Critical couplings of the finite-range well √r (1 − r²)², from Birman–Schwinger traces

In the continuum in three dimensions, H = −∇² − g v(r) (ħ = 1, mass ½), with v(r) = √r (1 − r²)² for r < 1 and v = 0 beyond. Bound states with ℓ = 0 appear at couplings g₁ < g₂ < …. Bound the first two from the sums Tₙ = Σⱼ gⱼ⁻ⁿ, then repeat for ℓ = 1 and for ℓ = 2.

Bounds are rounded outwards (lower ones down, upper ones up). Percentages come from the printed numbers.

At zero energy the radial function is f, with f″ + 2f′/r = −g v f and f(0) = 1. It joins 1/r at r = 1 when the Jost function D(g) = f(1) + f′(1) vanishes. In f = Σ(−g)ⁿfₙ, with f₀ = 1, the step from v fₙ to fₙ₊₁ turns r^p into r^(p+2)/((p + 2)(p + 3)). With D = Σ(−g)ⁿdₙ, so that dₙ₊₁ = ∫₀¹ r v fₙ dr:

v f₀ = √r − 2r^(5/2) + r^(9/2)
f₁ = 4r^(5/2)/35 − 8r^(9/2)/99 + 4r^(13/2)/195
d₁ = 2/5 − 4/9 + 2/13 = 64/585 ≈ 0.1094017
v f₁ = 4r³/35 − 1072r⁵/3465 + 13352r⁷/45045 − 784r⁹/6435 + 4r¹¹/195
f₂ = 2r⁵/525 − 134r⁷/24255 + 6676r⁹/2027025 − 196r¹¹/212355 + 2r¹³/17745
d₂ = 4/175 − 1072/24255 + 13352/405405 − 784/70785 + 4/2535 ≈ 0.002097153
d₃ ≈ 0.00001633107, d₄ ≈ 6.868348×10⁻⁸

Decimals are shown rounded, and later steps use unrounded values. D is the determinant Π(1 − g/gⱼ) of a positive kernel, so T₁ = d₁, T₂ = d₁T₁ − 2d₂, and so on by Newton's identities:

T₂ = 4096/342225 − 8510464/2029052025 = 80896/10405395 ≈ 0.007774429
T₃ ≈ 0.0008505358 − 0.0002294321 + 0.00004899320 ≈ 0.0006700969
T₄ ≈ 0.00007330974 − 0.00001630416 + 1.786647×10⁻⁶ − 2.747339×10⁻⁷ ≈ 0.00005851749

Positivity means Tₙ^(−1/n) < g₁ < Tₙ₋₁/Tₙ. By Bonferroni's inequalities, the first zero of D cut off at order n is a lower bound for odd n and an upper one for even n. A validated node count gives 11.434029 < g₁ < 11.434030, and brackets give each printed bound's relative error, from the middle of that interval.

n | Tₙ^(−1/n) | Tₙ₋₁/Tₙ | zero at order n
1 | 9.1 (20%) | none | 9.1 (20%)
2 | 11.341 (0.81%) | 14.1 (23%) | 11.82 (3.4%)
3 | 11.4275 (0.057%) | 11.61 (1.5%) | 11.417 (0.15%)
4 | 11.43348 (0.0048%) | 11.452 (0.16%) | 11.43455 (0.0046%)

Four traces also define a 2×2 Ritz problem, (T₁ − gT₂)(T₃ − gT₄) = (T₂ − gT₃)², or g² − 201.7336g + 2177.240 = 0. Its roots G₁ ≈ 11.44157 and G₂ ≈ 190.29 give g₁ ≤ 11.4416, 2.4 times closer than T₃/T₄, and g₂ ≤ 190.3. Taking G₂⁻⁴ ≈ 7.63×10⁻¹⁰ out of T₄ gives g₁ ≥ 11.43352, barely above 11.43348. Taking G₁⁻² ≈ 0.0076389 out of T₂ gives g₂ ≥ 85.8, which is 12% below the node count's g₂ ≈ 97.741.

For ℓ = 1, the divisor is (p + 2)(p + 5) and D = f(1) + f′(1)/3:
v f₀ = √r − 2r^(5/2) + r^(9/2)
f₁ = 4r^(5/2)/55 − 8r^(9/2)/135 + 4r^(13/2)/247
d₁ = 2/15 − 4/27 + 2/39 = 64/1755 ≈ 0.03646724
v f₁ = 4r³/55 − 304r⁵/1485 + 76088r⁷/366795 − 3056r⁹/33345 + 4r¹¹/247
f₂ = r⁵/550 − 152r⁷/51975 + 19022r⁹/9903465 − 1528r¹¹/2567565 + r¹³/12844
d₂ = 4/825 − 304/31185 + 76088/9903465 − 3056/1100385 + 4/9633 = 172544/409643325 ≈ 0.0004212054
d₃ ≈ 2.364025×10⁻⁶, d₄ ≈ 7.816088×10⁻⁹
T₂ = 4096/3080025 − 345088/409643325 = 1024/2100735 ≈ 0.0004874484
T₃ ≈ 0.000017775898 − 0.000015360199 + 7.092076×10⁻⁶ ≈ 9.507775×10⁻⁶
T₄ ≈ 3.467223×10⁻⁷ − 2.053159×10⁻⁷ + 8.620947×10⁻⁸ − 3.126435×10⁻⁸ ≈ 1.963515×10⁻⁷
Then g² − 475.3701g + 20535.95 = 0, so 47.507 ≤ g₁ ≤ 48.06 and, from T₂, 135 ≤ g₂ ≤ 428.

For ℓ = 2, the divisor is (p + 2)(p + 7) and D = f(1) + f′(1)/5:
v f₀ = √r − 2r^(5/2) + r^(9/2)
f₁ = 4r^(5/2)/75 − 8r^(9/2)/171 + 4r^(13/2)/299
d₁ = 2/25 − 4/45 + 2/65 = 64/2925 ≈ 0.02188034
v f₁ = 4r³/75 − 656r⁵/4275 + 204872r⁷/1278225 − 3760r⁹/51129 + 4r¹¹/299
f₂ = 2r⁵/1875 − 164r⁷/89775 + 102436r⁹/80528175 − 235r¹¹/562419 + 2r¹³/34983
d₂ = 4/1875 − 656/149625 + 204872/57520125 − 752/562419 + 4/19435 ≈ 0.0001795168
d₃ ≈ 7.816323×10⁻⁷, d₄ ≈ 2.114866×10⁻⁹
T₂ = 4096/8555625 − 103361536/287888225625 = 883712/7381749375 ≈ 0.0001197158
T₃ ≈ 2.619423×10⁻⁶ − 3.927889×10⁻⁶ + 2.344897×10⁻⁶ ≈ 1.036431×10⁻⁶
T₄ ≈ 2.2677460×10⁻⁸ − 2.1490994×10⁻⁸ + 1.7102381×10⁻⁸ − 8.459465×10⁻⁹ ≈ 9.829382×10⁻⁹
Then g² − 887.3612g + 81385.85 = 0, so 100.43 ≤ g₁ ≤ 103.9 and, from T₂, 192 ≤ g₂ ≤ 784.

In these two cases node counts give g₁ ≈ 47.580 and 101.04, and g₂ ≈ 171.05 and 261.00, so g₂/g₁ goes from 8.55 to 3.59 and 2.58. Bargmann's 1/T₁ now falls short of g₁ by 42% and 55%, and T₂^(−1/2) by 4.8% and 9.5%. These intervals don't order the second ℓ = 0 level and the first ℓ = 2 level, which the node count puts at g ≈ 97.741 and 101.04.